A ring of 16 squares around 1/4 of a flux quantum

· · · · A B · ·
· · · C D E F ·
· · · G ○ ○ H I
J K L M N O P ·

A flux f = 1/4 threads the hole ○, and the lettered unit squares are field-free, with Neumann walls. Bound the lowest eigenvalue λ₁ of the continuum magnetic Laplacian.

Bounds, including those on the difference between two levels, are rounded outwards (lower ones down, upper ones up). Gaps and that difference come from the printed bounds.

For an upper bound, let ψ have constant modulus, and let its phase change only across the strips from the hole to the outside: G, N and O of length 1; AD, BE and HI of length 2. They add like resistors, to Σ1/length = 9/2, so λ₁ ≤ (π/2)²/(16×9/2) ≤ 0.0343.

From below, split ψ into its means on the squares and a remainder, which costs at least π². That gives 1/λ₁ ≤ 1/a + 1/π², where a is the lowest level of the squares' graph Laplacian, with the phase π/2 on MN. Less 0.0154, that matrix has these Gaussian pivots:

square | neighbours | diagonal | pivot
A | B D | 1.9846 | 1.985
B | A E | 1.9846 | 1.481
C | D G | 1.9846 | 1.985
D | A C E | 2.9846 | 1.805
E | B D F | 2.9846 | 1.314
F | E H | 1.9846 | 1.224
G | C M | 1.9846 | 1.167
H | F I P | 2.9846 | 2.121
I | H | 0.9846 | 0.513
J | K | 0.9846 | 0.985
K | J L | 1.9846 | 0.969
L | K M | 1.9846 | 0.953
M | G L N | 2.9846 | 1.042
N | M O | 1.9846 | 1.025
O | N P | 1.9846 | 1.009
P | H O | 1.9846 | 0.00050

All 16 are positive, so a > 0.0154 and λ₁ ≥ 0.0153. On Crouzeix–Raviart triangles of diameter h:

h | edges | Liu's bound | linear Ritz | gap/Ritz | time
1 | 111 | 0.0173 | 0.0225 | 23% | 10 ms
1/2 | 414 | 0.0186 | 0.0208 | 11% | 20 ms
1/4 | 1596 | 0.01920 | 0.02004 | 4.2% | 40 ms
1/8 | 6264 | 0.01944 | 0.01978 | 1.7% | 0.2 s

Given Liu's bound on a higher level, Lehmann–Goerisch with quartic elements encloses two.

f | graph bound | given | λ₁ | λ₂ | strips' bound
1/10 | 0.00251 | λ₃ ≥ 0.343 | 0.003213 to 0.003214 | 0.1490 to 0.1491 | π²/1800 ≤ 0.00549
1/5 | 0.00994 | λ₃ ≥ 0.319 | 0.01268 to 0.01269 | 0.1391 to 0.1392 | π²/450 ≤ 0.0220
1/4 | 0.0153 | λ₃ ≥ 0.308 | 0.01960 to 0.01961 | 0.1316 to 0.1317 | π²/288 ≤ 0.0343
3/10 | 0.0218 | λ₃ ≥ 0.298 | 0.02782 to 0.02783 | 0.1225 to 0.1227 | π²/200 ≤ 0.0494
2/5 | 0.0373 | λ₃ ≥ 0.285 | 0.04711 to 0.04713 | 0.1013 to 0.1014 | 2π²/225 ≤ 0.0878
9/20 | 0.0454 | λ₃ ≥ 0.282 | 0.05676 to 0.05678 | 0.09100 to 0.09101 | 9π²/800 ≤ 0.112
1/2 | 0.0502 | λ₃ ≥ 0.281 | 0.06194 to 0.06196 | 0.08556 to 0.08558 | π²/72 ≤ 0.138

At f = 1/2 they avoid crossing by 0.0236 to 0.0237, and the lower quartic state has these probabilities, in percent and uncertified:

   ·    ·    ·    ·  5.4  4.5    ·    ·
   ·    ·    ·  7.2  5.6  3.6  1.6    ·
   ·    ·    ·  8.1    ○    ○  0.3  0.3
19.2 16.9 12.9  8.5  4.5  1.3  0.1    ·